Randomly cut springs in a harmonic honeycomb bilayer: the zero-point energy

Atoms of mass 1 on the infinite honeycomb bilayer (one layer directly above the other) have one displacement x each. A site has 3 in-plane bonds and 1 interlayer bond. A bond costs ½K(x_i − x_j)², with K = 1 (in-plane) and 2 (interlayer). Independently, with probability 1/3, each interlayer bond is removed.
Bound the quantum ground-state energy per atom, e, with ħ = 1.

Bounds and ranges, including those in percent, are rounded outwards (lower ends down, upper ends up). Gaps and other percentages come from the printed bounds.

Let ξ = 1 or 0 be the factor on an interlayer bond's stiffness, so that ξ_k = ⟨ξᵏ⟩ = 2/3 for every k ≥ 1. With D the force-constant matrix in mass-weighted coordinates, e = ½ tr √D per atom. This is 1.065098 to 1.065135 if every ξ = 1, and 0.817821 to 0.817855 if every ξ = 0. It is jointly concave in the ξ's and, as a trace norm, jointly convex in their square roots. By Jensen's inequality, the uniform crystal with ξ = 2/3 gives e ≤ 0.9968, and that with ξ = 4/9 = ⟨√ξ⟩² gives e ≥ 0.9456. Raising one ξ lowers D^(−1/2), and with it the slope of e in any other, so e is also concave in the probability. Two pure domains thus give e ≥ 2/3 × 1.065098 + 1/3 × 0.817821 ≥ 0.9826.

At most μ₀ = 1 mode per atom can have ω > 0. The moments μ_k = tr Dᵏ per atom are sums over closed walks on the springs. Staying on one has the weight K(1/m_i + 1/m_j), and stepping to another at the same atom ±K/m. Using one interlayer bond j times brings a factor ξ_j:
μ₁ = 3 + 2ξ₁ = 13/3
μ₂ = 12 + 12ξ₁ + 8ξ₂ = 76/3
μ₃ = 54 + 72ξ₁ + 72ξ₂ + 32ξ₃ = 514/3
μ₄ = 258 + 432ξ₁ + 528ξ₂ + 48ξ₁² + 384ξ₃ + 128ξ₄ = 3782/3

Now 2e sums ω over the modes, and μ_k sums ω²ᵏ. By Hölder's inequality, e ≤ ½√(μ₀μ₁) ≤ 1.0409 and e ≥ ½√(μ₁³/μ₂) ≥ 0.8961. Polynomials that are nonnegative for ω ≥ 0 and have no odd power beyond ω, summed over the modes, do better:
(ω − 1.5)²(ω − 2.5)²(ω² + 8ω + 19.75) = ω⁶ − 20.75ω⁴ + 238.1875ω² − 480ω + 277.734375 ≥ 0, so 960e ≤ 277.734375μ₀ + 238.1875μ₁ − 20.75μ₂ + μ₃, or e ≤ 0.9954.
ω(ω − 2)²(ω − 3)²(31ω³ + 310ω² + 1111ω + 1500) = 31ω⁸ − 842ω⁶ + 8623ω⁴ − 50004ω² + 54000ω ≥ 0, so 108000e ≥ 50004μ₁ − 8623μ₂ + 842μ₃ − 31μ₄, or e ≥ 0.9575.

Such polynomials with n double roots need the moments up to μ_2n, and the best roots are Gauss nodes. The moments are exact, from an expansion in the fluctuations of ξ with the listed number of terms.
n | μ_2n/μ_(2n−1) | terms | e ≥ | e ≤ | gap/upper bound | seconds from n − 1 to n
2 | 7.36 | 28 | 0.961 | 0.995 | 3.4% | 0.002
3 | 8.06 | 91 | 0.9770 | 0.9880 | 1.1% | 0.002
4 | 8.44 | 262 | 0.9810 | 0.9865 | 0.56% | 0.002
5 | 8.67 | 715 | 0.9827 | 0.9858 | 0.31% | 0.003
6 | 8.82 | 1882 | 0.98364 | 0.98545 | 0.18% | 0.007
8 | 9.01 | 12316 | 0.98436 | 0.98519 | 0.084% | 0.04
10 | 9.13 | 77084 | 0.98465 | 0.98510 | 0.046% | 0.3
12 | 9.22 | 471722 | 0.984795 | 0.985059 | 0.027% | 3
14 | 9.29 | 2845658 | 0.984867 | 0.985037 | 0.017% | 27
In all, 0.984867 ≤ e ≤ 0.985037.

The random mixture lies 0.21% to 0.25% above two pure domains. At other probabilities, with n = 13:
probability | μ₁ | μ₂ | e ≥ | e ≤ | excess over domains
0.1 | 4.8 | 30 | 1.041091 | 1.041303 | 0.06% to 0.09%
0.25 | 4.5 | 27 | 1.005022 | 1.005233 | 0.17% to 0.20%
0.5 | 4 | 22 | 0.944106 | 0.944314 | 0.27% to 0.31%
0.75 | 3.5 | 17 | 0.881926 | 0.882132 | 0.25% to 0.29%
0.9 | 3.2 | 14 | 0.843752 | 0.843963 | 0.13% to 0.17%